A random-field ferromagnet on the checkerboard lattice, repeating every 18 sites

The infinite checkerboard lattice consists of the integer points (x, y) with x + y odd, with metric R² = x² + y². Only symmetries that also keep the grid of points with x and y both even count. Spins σ = ±1 have H = −Σ J σσ′ − Σ η σ, with bonds on the pairs at R² = 2 and those at 4 with a grid point at their midpoint. The couplings have periods (6,0) and (0,6). A cell's sites are a (1,0), b (3,0), c (5,0), d (0,1), e (2,1), f (4,1), g (1,2), h (3,2), i (5,2), j (0,3), k (2,3), l (4,3), m (1,4), n (3,4), o (5,4), p (0,5), q (2,5), r (4,5). Two letters name a bond, which may cross into the next cell. Unless listed, J = 1 and η = 0.

Sample 1: η = 2 on c; η = −3 on j; η = −4 on o; η = −5 on d; η = −6 on i; η = 6 on k.
Sample 2: η = −1 on c; η = −3 on d; η = 3 on e, g; η = 5 on p, q; η = −6 on f, r; η = 6 on l.
Sample 3: η = −1 on h; η = 1 on i; η = −2 on b, j, n; η = 2 on d, p; η = −3 on r; η = −4 on k; η = 4 on g, l, m; η = 5 on a, o; η = 6 on e.
Sample 4: η = 1 on f; η = −2 on b; η = 2 on n; η = −3 on d, m; η = 3 on e, i; η = −4 on c, q; η = 4 on k, l, r; η = −5 on g, h, o.

Bound each sample's ground-state energy per cell, E₀, over all configurations of the infinite lattice.

Per cell, E = −S + 2W, where S is the sum of the strengths |J| and |η|, and W is that sum over the broken (positive) terms. A path of bonds between opposite fields, written [a…b], must break a bond or an end's field. If such paths are weighted so that those through each term add to at most its strength, their total weight is at most W. Those tried here repeat no letter and have at most 6 terms.

Sample 1 has S = 80. Its shortest candidate has 3 terms ([cd]), and the best weights give W ≥ 1. Breaking cd in every cell would pay for it, but gives [cfi] no break. Allowing up to 4, 5 terms (16, 90 candidates) gives 6, 8.
The certificate puts weight 1 on [cd], [cpj], [igk], [ihk], [jmk], [kno], [daek], [kqmo]. So E₀ ≥ −80 + 2·8 = −64.
Setting σ = +1 only on k breaks ek, gk, hk, km, kn, kq, c (a single letter is a field), so W = 8 and E₀ = −64. The shortest paths proved 13% of W.

Sample 2 has S = 92. Its shortest candidates have 3 terms ([cp], [dg], [dp], [fl], [lr]), and the best weights give W ≥ 5. Breaking cp, dg, dp, fl, lr in every cell would pay for these, but gives [cap] no break. Allowing up to 4, 5 terms (40, 210 candidates) gives 13, 14.
The certificate puts weight 1 on [cp], [dg], [dp], [fl], [lr], [daq], [ehf], [fil], [fbq], [lnr], [por], [ebcr], [eacf], [pabr]. So E₀ ≥ −92 + 2·14 = −64.
Setting σ = −1 only on f, r breaks bf, br, cf, cr, fh, fi, fl, lr, nr, or, c, d, so W = 14 and E₀ = −64. The shortest paths proved 36% of W.

Sample 3 has S = 101. Its shortest candidates have 3 terms ([ab], [be], [dj], [eh], [ek], [gh], [gj], [gk], [hi], [hl], [ij], [jm], [jo], [jp], [km], [ln], [lr], [mn], [no], [or]), and the best weights give W ≥ 12. Breaking ab, be, ek, gk, km, lr, or, h, j, n in every cell would pay for these, but gives [aqb] no break. Allowing up to 4 terms (116 candidates) gives 14.
The certificate puts weight 1 on [ab], [be], [ek], [gj], [gk], [gh], [ij], [km], [ln], [lr], [mn], [or], [dcr], [ehk]. So E₀ ≥ −101 + 2·14 = −73.
Setting σ = +1 on the whole cell breaks b, h, j, k, n, r, so W = 14 and E₀ = −73. The shortest paths proved 86% of W.

Sample 4 has S = 106. Its shortest candidates have 3 terms ([be], [bf], [br], [cf], [cr], [di], [eg], [eh], [eq], [fh], [gi], [gk], [hi], [hk], [hl], [km], [kq], [lo], [mn], [no], [nq], [or]), and the best weights give W ≥ 18. Breaking br, cr, di, gi, gk, hi, hk, hl, km, kq, lo, or, e, f, n in every cell would pay for these, but gives [bek] no break. Allowing up to 4 terms (119 candidates) gives 21.
The certificate puts weight 1 on [br], [cf], [cr], [di], [eh], [eg], [eq], [gk], [gi], [hk], [hl], [hi], [km], [kq], [lo], [nq], [no], [or], [bfl], [hfr], [lnm]. So E₀ ≥ −106 + 2·21 = −64.
Setting σ = −1 on the whole cell breaks e, f, i, k, l, n, r, so W = 21 and E₀ = −64. The shortest paths proved 86% of W.

All this took 0.2 s, with the cell's paths already listed.